Completing the square for LiH₄⁶⁺ as a trigonal umbrella

Nucleus 1 (charge 3) is at (0,0,0); nuclei 2–4 (charge 1) are at height z = −0.72, 0.72 from the z axis, at azimuths 0°, 120° and 240°; nucleus 5 (charge 1) is at (0,0,0.72). They are held fixed. An electron in ℝ³, at distances r₁, …, r₅ from them, has H = −½Δ − 3/r₁ − 1/r₂ − 1/r₃ − 1/r₄ − 1/r₅ in atomic units. We bound its ground energy E from below by an inequality that holds point by point.

Bounds are rounded outwards (lower ones down, upper ones up). Gaps, and the percentages of them closed, come from the printed numbers.

For any real vector field F, ‖∇ψ + Fψ‖² ≥ 0 shows that E is at least the infimum of W = V + ½div F − ½|F|², V being H's potential. With unit vectors uᵢ pointing away from the nuclei, div uᵢ = 2/rᵢ. So F = 3u₁ + u₂ + u₃ + u₄ + u₅ cancels V exactly, but reaches |F| = 7 far away and proves only E ≥ −24.5.

The point group C₃v makes the sites within {2–4} equivalent. The distances are
site | to 1 | to 2 | to 3 | to 4 | to 5
1 | 0 | 1.02 | 1.02 | 1.02 | 0.72
2 | 1.02 | 0 | 1.25 | 1.25 | 1.61
5 | 0.72 | 1.61 | 1.61 | 1.61 | 0

Keep those cusps but let F = Σ fᵢuᵢ weaken with tᵢ = rᵢ/(rᵢ + 1). Then V + ½div F = Σ [(fᵢ − Zᵢ)/rᵢ + ½uᵢ·∇fᵢ], Zᵢ being the charges. Tuning the coefficients, and then searching among round ones nearby, gives
f₁ = 3 − 3.1t₁ + 6.3t₁² + 7.1t₁(t₂+t₃+t₄) + 2.7t₁t₅,
f₂ = 1 − 2.4t₂ − 4.1t₂² + 1.4t₂t₁ − 0.8t₂(t₃+t₄) + 1.1t₂t₅,
f₅ = 1 − 3.9t₅ − 8.3t₅² + 3.3t₅t₁ − 1.5t₅(t₂+t₃+t₄),
and the others by symmetry. Far away every t is 1, so Σ fᵢ = 30.2 + 3×(−4.6) + (−12.4) = 4 and W = −8. At some nearer points, in floating point, with W from the two rounded columns before it:
point | all tᵢ | all fᵢ | V + ½div F | ½F² | W
centroid | 0.22 0.46 0.46 0.46 0.50 | 5.10 −0.89 −0.89 −0.89 −3.71 | −5.196 | 3.807 | −9.003
midway 1–5 | 0.26 0.56 0.56 0.56 0.26 | 5.99 −1.80 −1.80 −1.80 −1.06 | −5.029 | 3.267 | −8.296
midway 1–2 | 0.34 0.34 0.50 0.50 0.53 | 6.38 −0.19 −1.06 −1.06 −3.91 | −5.281 | 3.250 | −8.531
midway 2–3 | 0.45 0.38 0.38 0.52 0.60 | 7.67 −0.31 −0.31 −1.01 −4.57 | −5.017 | 3.808 | −8.825
midway 2–5 | 0.26 0.45 0.54 0.54 0.45 | 5.82 −0.89 −1.48 −1.48 −3.03 | −4.204 | 4.749 | −8.953
At a nucleus W stays finite, but can depend on the direction of approach: −8.96 ± 0.04 at 1, −7.68 ± 1.16 at 2 and −7.86 ± 0.69 at 5. The lowest value that a search finds is −9.042, at the distances 0.55, 1.5, 1.2, 1.5, 0.51 from the nuclei. Points prove nothing between them, so interval arithmetic covers space, up to symmetry, with about 900000 boxes, and proves W ≥ −9.05 in all of them and beyond. Hence E ≥ −9.05.

W is concave in the coefficients, so tuning them is a convex problem. The proved floors below come from unrounded coefficients, tuned with a penalty on their size and a margin far away to spare boxes; the last column is the optimum without those, on sample points and uncertified. If ten million boxes give no proof, the penalty is raised, and the table counts only the last try. Gaps are measured from the top of −8.804 ≤ E ≤ −8.788, which 16 Sturmian shells give in 4.4 s.
terms in fᵢ | coefficients | E ≥ | gap/(−E) | boxes | time | optimum
tᵢ | 3 | −11.4 | 30% | 2000 | 0.4 s | −11.3
up to tᵢ² | 6 | −10.1 | 15% | 7000 | 0.7 s | −9.97
up to tᵢ⁴ | 12 | −9.28 | 5.6% | 9000000 | 19 s | −9.25
up to tᵢ², tᵢtⱼ | 13 | −8.94 | 1.7% | 2000000 | 15 s | −8.92
up to tᵢ³, tᵢtⱼ | 16 | −8.94 | 1.7% | 2000000 | 13 s | −8.88
up to tᵢ⁴, tᵢtⱼ, tᵢ²tⱼ, tᵢtⱼ² | 33 | −8.828 | 0.46% | 2000000 | 15 s | −8.807
Row 5's own tuning proved only −8.95, so it shows the floor of an earlier field in its family.

From the optimum −9.97, two more powers of tᵢ close 61% of the gap, and the products tᵢtⱼ instead close 89%. Leaving out one product and its symmetric partners lowers the optimum −8.92 to −9.19 for t₁t₂ (1.02 apart), −9.07 for t₂t₃ (1.25 apart), −9.06 for t₁t₅ (0.72 apart) and −8.99 for t₂t₅ (1.61 apart).